Young-diagram inequalities for the SU(4) chain of corner-sharing hexagons

For each n ∈ ℤ, the sites aₙ, bₙ, cₙ, dₙ and fₙ have four states (colours), P swaps two sites, and

H = Σₙ [P(aₙ, bₙ) + P(aₙ, cₙ) + P(dₙ, aₙ₊₁) + P(fₙ, aₙ₊₁) + P(bₙ, dₙ) + P(cₙ, fₙ)].

Bound the ground-state energy per cell, e, in exact rationals.

Bounds and percentage ranges are rounded outwards (lower ends down, upper ends up), but values after ≈ are rounded to the nearest. The gap and percentages come from the printed bounds.

Averaged over n, let x = ⟨P(aₙ, bₙ) + P(aₙ, cₙ) + P(dₙ, aₙ₊₁) + P(fₙ, aₙ₊₁)⟩/4 and y = ⟨P(bₙ, dₙ) + P(cₙ, fₙ)⟩/2, so that e = 4x + 2y. A block here is two groups of sites, with one coupling inside each and one between them. The sum P(A) of all swaps in a group equals Σ(column − row) over the boxes of its Young diagram, which has at most four rows and is written by row lengths. The swaps across are P(A; B) = P(A ∪ B) − P(A) − P(B), and α⊗β → γ gives the diagrams of A, B and A ∪ B. A block's lowest level, averaged over its images under the lattice's symmetries, is a linear inequality on the means, and a linear program combines these.

Single bonds give x ≥ −1 and y ≥ −1, so e ≥ −4 − 2 = −6. Such blocks of three or four gain nothing in x and y alone.

Blocks of five sites:
- P(d₁, f₁, b₂, c₂; a₂) is least for [211]⊗[1] → [2111], at −5 + 2 = −3, so x ≥ −3/4 (the last optimum had −1).
Then e = 4x + 2y ≥ −3 − 2 = −5. An optimal point is x = −3/4, y = −1. Such blocks of six gain nothing in x and y alone.

Bring in the uncoupled p = ⟨P(aₙ, dₙ) + P(aₙ, fₙ) + P(bₙ, aₙ₊₁) + P(cₙ, aₙ₊₁)⟩/4, which must cancel in the end:
- 2P(a₁, d₁; b₁) − P(a₁, d₁) is least for [11]⊗[1] → [111], at 2(−3 + 1) − (−1) = −3, tied with [2]⊗[1] → [21], so 2x + 2y − p ≥ −3.
- P(c₁, d₁, f₁, b₂, c₂; a₂) is least for [221]⊗[1] → [2211], at −5 + 2 = −3, tied with [311]⊗[1] → [3111], so 4x + p ≥ −3.
Then e = (2/3)(2x + 2y − p) + (2/3)(4x + p) + (2/3)y ≥ −2 − 2 − 2/3 = −14/3 ≈ −4.6667. An optimal point is x = −2/3, y = −1, p = −1/3.

All two-group blocks of up to six among seven consecutive sites (ordered a₁, b₁, c₁, d₁, f₁, a₂, …), with 12 unknowns, stay at −14/3. The uncoupled p was picked with hindsight, by trying subsets of the means in this program's certificate.

From above, take products of antisymmetrized blocks. A swap is −1 inside one, and between blocks its mean is the chance of equal colours. Periods of 1 and 2 cells were searched.
- Single sites, repeated every cell: give colour 1 to a₁, colour 2 to b₁, c₁ and colour 3 to d₁, f₁. Then x = 0 and y = 0, so e ≤ 0.
- Pairs, repeated every two cells: antisymmetrize a₁c₁ in colours {1, 2}, b₁d₁ in colours {3, 4}, f₁a₂ in colours {1, 2}, b₂d₂ in colours {3, 4} and c₂f₂ in colours {3, 4}. Then x = (6×0 − 2×1)/8 = −1/4 and y = (−3×1 + 1/2)/4 = −5/8, so e ≤ −9/4 = −2.25.
- Up to four sites, repeated every two cells: antisymmetrize a₁b₁c₁d₁ in a singlet, f₁a₂b₂d₂ in a singlet and c₂f₂ in colours {1, 2}. Then x = (−4×1 + 4×1/4)/8 = −3/8 and y = (−3×1 + 1/4)/4 = −11/16, so e ≤ −23/8 = −2.875.

Numerically, weighted clusters of 8 sites certify e ≥ −4.368 (0.3 s for the best cluster tried), and a matrix-product state of bond dimension 32 certifies e ≤ −3.957 (6 s). The gap between the rational bounds −14/3 and −23/8 is 1.79, about 33% of the best upper bound's depth below the infinite-temperature energy of 1.5. By the numerical bounds, the rational lower bound's own error is 16 to 40% of that gap.

The matrix-product state has x = −0.575, y = −0.829 and p = −0.063 (uncertified).